A static Holstein distortion of the Kondo lattice model on the two-leg ladder at n = 1

Spin-½ electrons move on an infinite one-dimensional lattice with sites A and B in each cell. Each site i also has a localized spin ½, labelled i′. Each cell's bonds, with the far end's cell offset in brackets, are of two types:
  α (legs): A–A(1), B–B(1), with t = 1
  β (rungs): A–B, with t = 0.7
Each site has three bonds.

  H = −Σ_bonds t T_ij + Σ_sites J_K S_i·S_i′,

with q_i = n_i − 1, T_ij = Σ_σ (c†_iσ c_jσ + h.c.) and S_i the spin at i. Here J_K = 4. There is n = 1 electron per site, and e is the ground-state energy per site. A static distortion adds u n_i to H on A, and subtracts it on B, at an elastic cost Ku² per site, with |u| ≤ 4. For which K does the minimum of Φ = e(u) + Ku² provably lie at u ≠ 0, and where?

Bounds on e, Φ and |u| are rounded outwards (lower ones down, upper ones up), and the limits on K down. Gaps come from the printed numbers.

Lower bounds come from Anderson's argument. In a symmetry-averaged state equivalent terms have equal means, so one cell of H − μ Σ q_i has the same mean as any cluster operator h with the same total coefficient for each type of term. That mean is at least the lowest level of h over all particle numbers, or the sum of these if several clusters share h. All sites are equivalent. At u ≠ 0 only the symmetries that keep the distortion count, so some types split. The coefficients are optimized on the sites A0 B0 A1 (I) and B0 B1 B2 (II), and then on A0 B0 A1 B1 A2, there with T_ij and S_i·S_j allowed on further pairs, in 7 s a point. Sites are named by position, so B1 is site B of cell 1. Upper bounds are from matrix-product states of bond dimension up to 56. The gap between the two is given relative to the energy 0.209 that the undistorted trial state gains over uncorrelated sites, filled at random so as to minimize just the on-site terms. At u = 0 these have energy −3.000.

At u = 0, with sites numbered from 1 as listed, the coefficients on three sites round to
  h on I = −0.7 T_13 − 0.7 T_12 + 4.07 S_1·S_1′ + 0.04 S_2·S_2′ + 0.04 S_3·S_3′.
  h on II = −1.3(T_12 + T_23)/2 + 0.08(S_1·S_1′ + S_3·S_3′)/2 + 3.77 S_2·S_2′.
With 0, 1, 2, … electrons the lowest levels are about 0.00, −3.35, −3.430, −3.456, −3.430, −3.35, 0.00 on I; 0.00, −3.10, −3.181, −3.207, −3.181, −3.10, 0.00 on II. The proved minima give e ≥ [−3.4564 − 3.2072]/2 ≥ −3.332.

At u = 2, the coefficients on three sites, at μ = 0.03, round to
  h on I = −T_13 − 0.7 T_12 + 3.01 S_1·S_1′ + 0.99 S_3·S_3′ + 0.36 S_2·S_2′ + 1.28 q_1 + 0.69 q_3 − 0.09 q_2.
  h on II = −(T_12 + T_23)/2 + 1.75(S_1·S_1′ + S_3·S_3′)/2 + 1.89 S_2·S_2′ − 1.01(q_1 + q_3)/2 − 0.93 q_2.
The levels are about −1.88, −3.60, −3.934, −3.938, −3.62, −2.09, 1.88 on I; 1.94, −0.66, −1.84, −2.995, −2.996, −2.84, −1.94 on II. The proved minima give e ≥ [−3.9383 − 2.9959]/2 ≥ −3.468. A separate certificate, not shown, has less rounded coefficients, and its own minima over all particle numbers give −3.467.

The table's other lower bounds, including all those on 5 sites, come from separate certificates that are not shown. Unless stated otherwise, what follows uses the better lower bound in each row.
u | lower bound, 3 sites | lower bound, 5 sites | upper bound | gap
0 | −3.332 | −3.217 | −3.209 | 3.8%
0.25 | −3.367 | −3.311 | – | –
0.5 | −3.371 | −3.312 | −3.210 | 49%
1 | −3.385 | −3.317 | −3.214 | 49%
1.5 | −3.409 | −3.330 | −3.222 | 52%
2 | −3.467 | −3.359 | −3.239 | 57%
2.5 | −3.609 | −3.450 | −3.299 | 72%
3 | −3.801 | −3.672 | −3.494 | 85%
4 | −4.368 | −4.203 | – | –

The lattice distorts if some trial state has Φ below the lower bound at u = 0:
  u = 0.5: −3.210 is too high
  u = 1: −3.214 is too high
  u = 1.5: (−3.217 + 3.222)/1.5² proves it for K < 0.002
  u = 2: (−3.217 + 3.239)/2² proves it for K < 0.005
  u = 2.5: (−3.217 + 3.299)/2.5² proves it for K < 0.013
  u = 3: (−3.217 + 3.494)/3² proves it for K < 0.030
So u ≠ 0 for every K < 0.030. The bound from three sites would reach K < 0.018. If the trial energy at u = 0 were exact, the limit would be 0.031.

A symmetry reverses u, and e is concave in u since H is linear in it. So between grid points e lies above the chords of the lower bounds. At K = 0.025 the best trial state has Φ ≤ −3.494 + 0.025 × 3² ≤ −3.269.
range of u | slope of the chord | Φ is at least | verdict
0 to 0.25 | −0.376 | −3.310 | possible
0.25 to 0.5 | −0.004 | −3.310 | possible
0.5 to 1 | −0.01 | −3.306 | possible
1 to 1.5 | −0.026 | −3.292 | possible
1.5 to 2 | −0.058 | −3.274 | possible
2 to 2.5 | −0.182 | −3.294 | possible
2.5 to 3 | −0.444 | −3.447 | possible
3 to 4 | −0.531 | −3.803 | possible
Solving for the crossings, and rounding outwards, leaves 0.13 ≤ |u| ≤ 1.72 or 2.12 ≤ |u| ≤ 4.

At K = 0.017, u = 3 gives Φ ≤ −3.341, which leaves 2.47 ≤ |u| ≤ 4. At K = 0.05, u = 0 gives Φ ≤ −3.209, which leaves |u| ≤ 1.59 or 2.91 ≤ |u| ≤ 4. At K = 0.2, u = 0 gives Φ ≤ −3.209, which leaves |u| ≤ 0.73.